Weighted clusters for a compass–Γ-type model on the stacked triangular lattice, K = (−1, −1), Γ = 0.5

Spins 1/2 with Pauli matrices σ = (X, Y, Z) sit on the infinite stacked triangular lattice (identical layers directly above each other). Its 3D cell has two sites (A1, A2), and A1(1,0,0) is A1 shifted by (1,0,0) cells. Each cell's eight bonds form two symmetry classes:
class 1, K₁ = −1: x-bonds A1–A1(1,0,0), A1–A1(0,1,0), A1–A1(1,−1,0); y-bonds A2–A2(1,0,0), A2–A2(0,1,0), A2–A2(1,−1,0) (in a layer, making sheets)
class 2, K₂ = −1: x-bond A1–A2(0,0,1); y-bond A1–A2 (between layers, making chains)
H = Σ K σᵞᵢσᵞⱼ + Γ Σ (σᵅᵢσᵝⱼ + σᵝᵢσᵅⱼ) counts each bond once, with Γ = 0.5. Here γ is the bond's own axis, and α and β are the other two. Bound the ground-state energy per site, e.

Bounds are rounded outwards (lower ones down, upper ones up). Gaps and percentages come from the printed numbers.

Let k₁, k₂ be the means of ⟨σᵞσᵞ⟩ over each class and g₁, g₂ those of ⟨σᵅσᵝ + σᵝσᵅ⟩ over each class. Then e = −3k₁ − k₂ + 1.5 g₁ + 0.5 g₂. A symmetry that permutes the bonds' axes permutes X, Y and Z with them, by a rotation that includes time reversal if the permutation is odd. One bond is diagonal in Bell states, with levels 1, 1, −2, 0. Term by term, e ≥ −4 × 2 = −8.0000.

Any state bounds e from above. These repeat a unit along the given cell vectors, perhaps with commuting or disjoint gates on top, so that interval arithmetic can evaluate them on the infinite lattice.
optimized unit | repeated by | e ≤
two unentangled spins | (1,0,0) (0,1,0) (0,0,1) | −3.2002
two spins with 8 commuting gates exp(−iθSᶻSᶻ), one a bond, in local axes | (1,0,0) (0,1,0) (0,0,1) | −3.3831
one 16-site cluster | (3,−1,0) (1,0,1) (1,−3,0) | −3.3099
one 16-site cluster joined by four 4-site gates | (3,−1,0) (1,0,1) (1,−3,0) | −3.3599

For Anderson's cluster bound, spread one cell's total couplings, −6 for k₁, −2 for k₂, 3 for g₁ and 1 for g₂, over the matching terms in a cluster, to make an operator W. Averaged over its symmetry copies, ⟨W⟩ = 2e in the ground state, so e ≥ λ/2 for its lowest eigenvalue λ. The weights can be tuned, and other terms added with weights that cancel over equivalent places, since neither changes that average. These are five of 34 clusters tried with tuned weights, each the best trade-off of bound and simplicity in its size range, except IV, picked as a weaker contrast:
I, a class-1 bond with three of its twelve neighbours: A1, A1(1,0,0), A2, A1(0,1,0), A1(1,−1,0)
II, a square with three of its 20 neighbours: A1, A2, A2(1,0,0), A1(1,0,0), A1(−1,0,0), A1(0,1,0), A1(1,−1,0)
III, a class-1 triangle with five of its 15 neighbours: A1, A1(1,0,0), A1(0,1,0), A2(1,0,0), A2, A2(0,1,0), A1(1,1,0), A1(1,−1,0)
IV, A1 with seven of its eight neighbours: A1, A2(0,0,1), A1(1,0,0), A1(−1,0,0), A1(0,1,0), A1(0,−1,0), A1(1,−1,0), A1(−1,1,0)
V, A1 with its eight neighbours and two further sites: A1, A2, A2(0,0,1), A1(0,0,−1), A1(0,0,1), A1(1,0,0), A1(−1,0,0), A1(0,1,0), A1(0,−1,0), A1(1,−1,0), A1(−1,1,0)

The table has certified lower bounds on e, with the number of free weights in brackets. The gap is from a row's best bound to the best trial state's energy, relative to that energy's magnitude, 3.3831.
cluster | sites | bonds by class | equal weights | tuned weights | added pair terms | added four-site terms | gap | seconds
I | 5 | 5+1 | −4.5202 | −4.2446 (4) | −4.2100 (32) | −4.1931 (77) | 24% | 0.3
II | 7 | 7+2 | −4.1536 | −3.9502 (10) | −3.8069 (101) | not run | 13% | 6
III | 8 | 10+3 | −4.0377 | −3.9025 (12) | −3.7860 (96) | not run | 12% | 15
IV | 8 | 12+1 | −4.6129 | −4.2399 (2) | −4.2398 (10) | −4.2392 (28) | 25% | 0.8
V | 11 | 12+4 | −4.4297 | −3.6387 (8) | not run | not run | 7.6% | 3
On V, tuned weights close 76% of the gap from −4.4297. The 7 sites of II beat the 8 of IV by 0.4323.

Number the sites of V from 1 to 11. Each row's terms share its weight evenly.
for | terms | equal weight | mean in a ground state of that W | tuned weight
k₁ | 1–6, 1–7, 1–8, 1–9, 1–10, 1–11 | −3 | 0.864 | −7.59
k₁ | 6–8, 6–10, 7–9, 7–11, 8–11, 9–10 | −3 | 0.911 | 1.59
k₂ | 1–2 | −0.5 | 0.160 | −1.73
k₂ | 1–3 | −0.5 | 0.504 | −0.06
k₂ | 2–4 | −0.5 | 0.933 | −0.19
k₂ | 3–5 | −0.5 | 0.843 | −0.02
g₁ | 1–6, 1–7, 1–8, 1–9, 1–10, 1–11 | 1.5 | −0.286 | 2.48
g₁ | 6–8, 6–10, 7–9, 7–11, 8–11, 9–10 | 1.5 | −0.519 | 0.52
g₂ | 1–2 | 0.25 | −0.440 | 0.23
g₂ | 1–3 | 0.25 | −0.233 | 0.76
g₂ | 2–4 | 0.25 | −1.921 | 0
g₂ | 3–5 | 0.25 | −1.831 | 0.01
Equal weights let g₂ be −1.921 on 2–4 but −0.233 on the equivalent 1–3. Tuning gives these two terms the weights 0 and 0.76, and both means become −0.583 in a mixture of the tuned W's lowest states. With these rounded weights, interval Cholesky factorization proves W ≥ −7.2791, so e ≥ −3.6396. The table's −3.6387 comes from a separate certificate, with the weights tuned to seven decimals.

The best lower bound is the table's entry for V with tuned weights, whose certificate isn't printed. So −3.6387 ≤ e ≤ −3.3831, which is 0.1829 to 0.4385 below the unentangled state's −3.2002. Diagonalizing 16 sites with periods (3,−1,0) (1,0,1) (1,−3,0) gives an uncertified −3.4397.
uncertified mean | optimum of cluster V | best trial state | difference × coefficient in e
k₁ | 0.7178 | 0.8144 | −0.2898
k₂ | 0.4365 | 0.2740 | 0.1625
g₁ | −0.5049 | −0.3184 | 0.2798
g₂ | −0.5831 | −0.3768 | 0.1032
The last column adds up to 0.2557, which differs from cluster V's gap of 0.2556 owing to rounding.

Retuning cluster III, without added terms, at other values of Γ gives these bounds, beside its uncertified means:
Γ | e ≥ | k₁ | k₂ | g₁ | g₂
−0.1 | −3.1396 | 0.94 | 0.23 | 0.16 | 0.33
0.1 | −3.1396 | 0.94 | 0.23 | −0.16 | −0.33
0.3 | −3.4260 | 0.82 | 0.36 | −0.46 | −0.62
0.7 | −4.4796 | 0.62 | 0.48 | −0.73 | −0.85
0.9 | −5.1149 | 0.56 | 0.49 | −0.80 | −0.90
1.3 | −6.4938 | 0.46 | 0.47 | −0.88 | −0.93
Used as a trial state at another Γ, the original ground state has energy e + (3g₁ + g₂)(Γ − 0.5), which can't be below that row's bound. Since e ≤ −3.3831, Γ = 1.3 gives 3g₁ + g₂ ≥ (−6.4938 + 3.3831)/0.8 ≥ −3.889 and Γ = 0.1 gives 3g₁ + g₂ ≤ (−3.1396 + 3.3831)/(−0.4) ≤ −0.608.